Concavity between exact solutions for a sextic potential in two dimensions

(a) A particle in two dimensions has H = −∇² + V with V = r⁶/16 + r⁴ + 9r²/4 (ħ²/2m = 1). E₀ is its lowest energy. Enclose E₀ using nearby potentials whose lowest states are known in closed form.
(b) As in (a), with V = r⁶/4 + 2r⁴ + r²/2.
(c) As in (a), with V = 4r⁶ + 8r⁴ − 10r².

Bounds, including those on roots, are rounded outwards (lower ones down, upper ones up). Gaps and percentages come from the rounded numbers as printed.

(a) The ground state has no node, so work among radial states. Here ∇²ψ = ψ″ + ψ′/r, with weight r.

Let λ be the coefficient of r² in V, here 9/4. The lowest level E(λ) is a minimum of linear functions, so it is concave. With φ = e^(−r⁴/16 − r²),
  Hφ = [(λ − 3)r² + 4]φ
  H(r²φ) = [(λ − 2)r⁴ + 12r² − 4]φ
  H(r⁴φ) = [(λ − 1)r⁶ + 20r⁴ − 16r²]φ
At λ = 3 − N, H keeps polynomials of degree N in r², times φ. The N + 1 eigenfunctions so found have at most N nodes, so they are the lowest.

N = 0, λ = 3: E = 4.

N = 1, λ = 2: the matrix [[4, −4], [−1, 12]] has the characteristic polynomial E² − 16E + 44, with lowest root 8 − 2√5, between 3.5278 and 3.5279.

N = 2, λ = 1: the matrix [[4, −4, 0], [−2, 12, −16], [0, −1, 20]] has the characteristic polynomial E³ − 36E² + 344E − 736, with lowest root between 3.0064 and 3.0065.

The chord from N = 0 to 1 lies under the curve, so E₀ ≥ (1/4)(4) + (3/4)(3.5278) ≥ 3.6458. The chord from N = 2 to 1, continued, lies over it: E₀ ≤ (5/4)(3.5279) − (1/4)(3.0064) ≤ 3.6583.

A rough trial state does no better. The state ψ = e^(−ar²/2) has ⟨rⁿ⁺²⟩/⟨rⁿ⟩ = (n + 2)/(2a), and kinetic energy a. So ⟨H⟩ = a + 3/(8a³) + 2/a² + 9/(4a), which has a minimum near a = 2.10, and a = 2 gives E₀ ≤ 2 + 3/64 + 1/2 + 9/8 = 235/64 < 3.6719.

So 3.6458 ≤ E₀ ≤ 3.6583, a gap of 0.34% of the zero-point energy. Numerically (uncertified) E₀ ≈ 3.65005. On the same scale the lower bound misses it by 0.12%, and the upper bounds 3.6583 and 3.6719 by 0.23% and 0.60%.

(b) Let λ be the coefficient of r² in V, here 1/2. With φ = e^(−r⁴/8 − r²),
  Hφ = [(λ − 2)r² + 4]φ
  H(r²φ) = [λr⁴ + 12r² − 4]φ
  H(r⁴φ) = [(λ + 2)r⁶ + 20r⁴ − 16r²]φ
At λ = 2 − 2N, H keeps polynomials of degree N in r², times φ.

N = 0, λ = 2: E = 4.

N = 1, λ = 0: the matrix [[4, −4], [−2, 12]] has the characteristic polynomial E² − 16E + 40, with lowest root 8 − 2√6, between 3.101 and 3.1011.

N = 2, λ = −2: the matrix [[4, −4, 0], [−4, 12, −16], [0, −2, 20]] has the characteristic polynomial E³ − 36E² + 320E − 512, with lowest root between 2.0428 and 2.0429.

The chord from N = 0 to 1 lies under the curve, so E₀ ≥ (1/4)(4) + (3/4)(3.101) ≥ 3.3257. The chord from N = 2 to 1, continued, lies over it: E₀ ≤ (5/4)(3.1011) − (1/4)(2.0428) ≤ 3.3657.

A trial state does better. Take ψ = (1 + r²)φ with φ = e^(−5r²/3), so that ψ′/φ = −10r³/3 − 4r/3. Averaging over the normalized φ², ⟨rⁿ⁺²⟩/⟨rⁿ⟩ = 3(n + 2)/20, so ⟨r²⟩ = 3/10, ⟨r⁴⟩ = 9/50, ⟨r⁶⟩ = 81/500, ⟨r⁸⟩ = 243/1250 and ⟨r¹⁰⟩ = 729/2500. Then
  norm = ⟨r⁴ + 2r² + 1⟩ = 9/50 + 3/5 + 1 = 89/50
  kinetic = ⟨100r⁶/9 + 80r⁴/9 + 16r²/9⟩ = 9/5 + 8/5 + 8/15 = 59/15
  potential = ⟨r¹⁰/4 + 5r⁸/2 + 19r⁶/4 + 3r⁴ + r²/2⟩ = 729/10000 + 243/500 + 1539/2000 + 27/50 + 3/20 = 2523/1250
and E₀ ≤ (59/15 + 2523/1250)/(89/50) = 22319/6675 < 3.3437.

So 3.3257 ≤ E₀ ≤ 3.3437, a gap of 0.54% of the zero-point energy. Numerically (uncertified) E₀ ≈ 3.33854. On the same scale the lower bound misses it by 0.38%, and the upper bounds 3.3657 and 3.3437 by 0.81% and 0.15%.

(c) Let λ be the coefficient of r² in V, here −10. With φ = e^(−r⁴/2 − r²),
  Hφ = [(λ + 4)r² + 4]φ
  H(r²φ) = [(λ + 12)r⁴ + 12r² − 4]φ
  H(r⁴φ) = [(λ + 20)r⁶ + 20r⁴ − 16r²]φ
At λ = −8N − 4, H keeps polynomials of degree N in r², times φ.

N = 0, λ = −4: E = 4.

N = 1, λ = −12: the matrix [[4, −4], [−8, 12]] has the characteristic polynomial E² − 16E + 16, with lowest root 8 − 4√3, between 1.0717 and 1.0718.

N = 2, λ = −20: the matrix [[4, −4, 0], [−16, 12, −16], [0, −8, 20]] has the characteristic polynomial E³ − 36E² + 176E + 832, with lowest root between −2.8865 and −2.8864.

The chord from N = 0 to 1 lies under the curve, so E₀ ≥ (1/4)(4) + (3/4)(1.0717) ≥ 1.8037. The chord from N = 2 to 1, continued, lies over it: E₀ ≤ (5/4)(1.0718) − (1/4)(−2.8865) ≤ 2.0614.

A trial state does better. Take ψ = (1 + 3r²)φ with φ = e^(−5r²/2), so that ψ′/φ = r − 15r³. Averaging over the normalized φ², ⟨rⁿ⁺²⟩/⟨rⁿ⟩ = (n + 2)/10, so ⟨r²⟩ = 1/5, ⟨r⁴⟩ = 2/25, ⟨r⁶⟩ = 6/125, ⟨r⁸⟩ = 24/625 and ⟨r¹⁰⟩ = 24/625. Then
  norm = ⟨9r⁴ + 6r² + 1⟩ = 18/25 + 6/5 + 1 = 73/25
  kinetic = ⟨225r⁶ − 30r⁴ + r²⟩ = 54/5 − 12/5 + 1/5 = 43/5
  potential = ⟨36r¹⁰ + 96r⁸ − 38r⁶ − 52r⁴ − 10r²⟩ = 864/625 + 2304/625 − 228/125 − 104/25 − 2 = −1822/625
and E₀ ≤ (43/5 − 1822/625)/(73/25) = 3553/1825 < 1.9469.

So 1.8037 ≤ E₀ ≤ 1.9469, a gap of 3.3% of the zero-point energy (4.40). Numerically (uncertified) E₀ ≈ 1.88260. On the same scale the lower bound misses it by 1.8%, and the upper bounds 2.0614 and 1.9469 by 4.1% and 1.5%.